Three electrons in a triple well, in one dimension

Three electrons (ħ = m = 1) move in the continuum on the whole line, in the potential v(x) = −4/cosh²(x + 2) − 4.5/cosh²(x) − 4.5/cosh²(x − 2). They have the softened Coulomb repulsion w(r) = 1/√(r² + 0.0625). E is the lowest doublet, and E′ the lowest quartet.

Bounds, including those on v and orbital energies, are rounded outwards (lower ones down, upper ones up). Gaps come from the printed numbers.

Cutting the line at ±6 with Neumann conditions can only lower E, and v ≥ −0.007 outside. With one, two or three electrons out there, their repulsion dropped and the rest bounded as below, the energy is at least −7.537 − 0.007 = −7.544, −4.271 − 2 × 0.007 = −4.285 or −3 × 0.007 = −0.021. So a lower bound for |x| < 6 holds on the whole line, up to −7.544.

Inside the cuts, orbitals 1 to 4 have energies of at least −4.271, −3.709, −3.223, −2.162. Dropping w gives E ≥ −2 × 4.271 − 3.709 = −12.251.

A preliminary trial state gives E ≤ −9.89. Bazley's inequality w ≥ P[P(w + c)⁻¹P]⁻¹P − c holds for any projection P and shift c > 0. If P keeps the orbital products with energy under the cutoff −9.89 + 3c, all others stay at or above −9.89, and a finite matrix gives the bound. Projected singly, the pairs in the orbitals (1,1,2), even or odd under exchange, would trade means for harmonic means:
pair | number | ⟨w⟩ | 1/⟨1/(w + 0.2)⟩ − 0.2
(1,1) even | 1 | 1.522 | 1.005
(1,2) odd | 1.5 | 1.003 − 0.421 ≈ 0.582 | 0.499
(1,2) even | 0.5 | 1.003 + 0.421 ≈ 1.424 | 0.939
First order is about −12.251 + 1.522 + 1.5 × 0.582 + 0.5 × 1.424 ≈ −9.144. The cutoff −9.29 keeps 15 doublets and gives −9.977. The best trial state's main configurations in the first eight orbitals have these uncertified weights.
orbitals | energy | in that matrix's lowest state | in the best trial state
(1,1,2) | −2 × 4.271 − 3.709 = −12.251 | 0.5937 | 0.5177
(1,2,3) | −4.271 − 3.709 − 3.223 = −11.203 | 0.2326 | 0.2581
(1,1,3) | −2 × 4.271 − 3.223 = −11.765 | 0.0929 | 0.0989
(1,1,4) | −2 × 4.271 − 2.162 = −10.704 | 0.0263 | 0.0326
(2,3,3) | −3.709 − 2 × 3.223 = −10.155 | 0.0203 | 0.0283
(2,2,3) | −2 × 3.709 − 3.223 = −10.641 | 0.0155 | 0.0223
(1,3,4) | −4.271 − 3.223 − 2.162 = −9.656 | 0.0081 | 0.0132
all others | – | 0.0106 | 0.0289

Rayleigh–Ritz with walls at ±6 gives upper bounds, and gaps are relative to w's effect, 2.35.
c | cutoff | Neumann states | lower | upper | gap | time
0.2 | −9.29 | 15 | −9.98 | −9.84 | 6.0% | 50 ms
0.7 | −7.79 | 40 | −9.933 | −9.884 | 2.1% | 50 ms
1.5 | −5.39 | 126 | −9.916 | −9.894 | 0.94% | 70 ms
3 | −0.89 | 452 | −9.9062 | −9.8983 | 0.34% | 0.19 s
5 | 5.11 | 1230 | −9.9027 | −9.8995 | 0.14% | 1.1 s
So −9.9027 ≤ E ≤ −9.8995. Removing electrons in turn (the least spin is lowest, by Lieb–Mattis) leaves two electrons in [−7.53675, −7.53664], costing 2.36275 to 2.36606, then one electron in [−4.27032, −4.27031], costing 3.26632 to 3.26644.

The same method encloses the other state.
state | bound without w (inside the cuts) | main orbitals and weight | lower | upper | minus E
lowest quartet | −11.203 | (1,2,3), 96% | −9.66432 | −9.66386 | [0.23518, 0.23884]

Other repulsions give:
w | E | E′ − E
0.1/√(r² + 0.0625) | [−11.94671, −11.94579] | [0.90605, 0.90701]
0.25/√(r² + 0.0625) | [−11.5253, −11.5214] | [0.72020, 0.72428]
0.5/√(r² + 0.0625) | [−10.9057, −10.8977] | [0.48488, 0.49335]
1.5/√(r² + 0.0625) | [−9.0785, −9.0734] | [0.1260, 0.1325]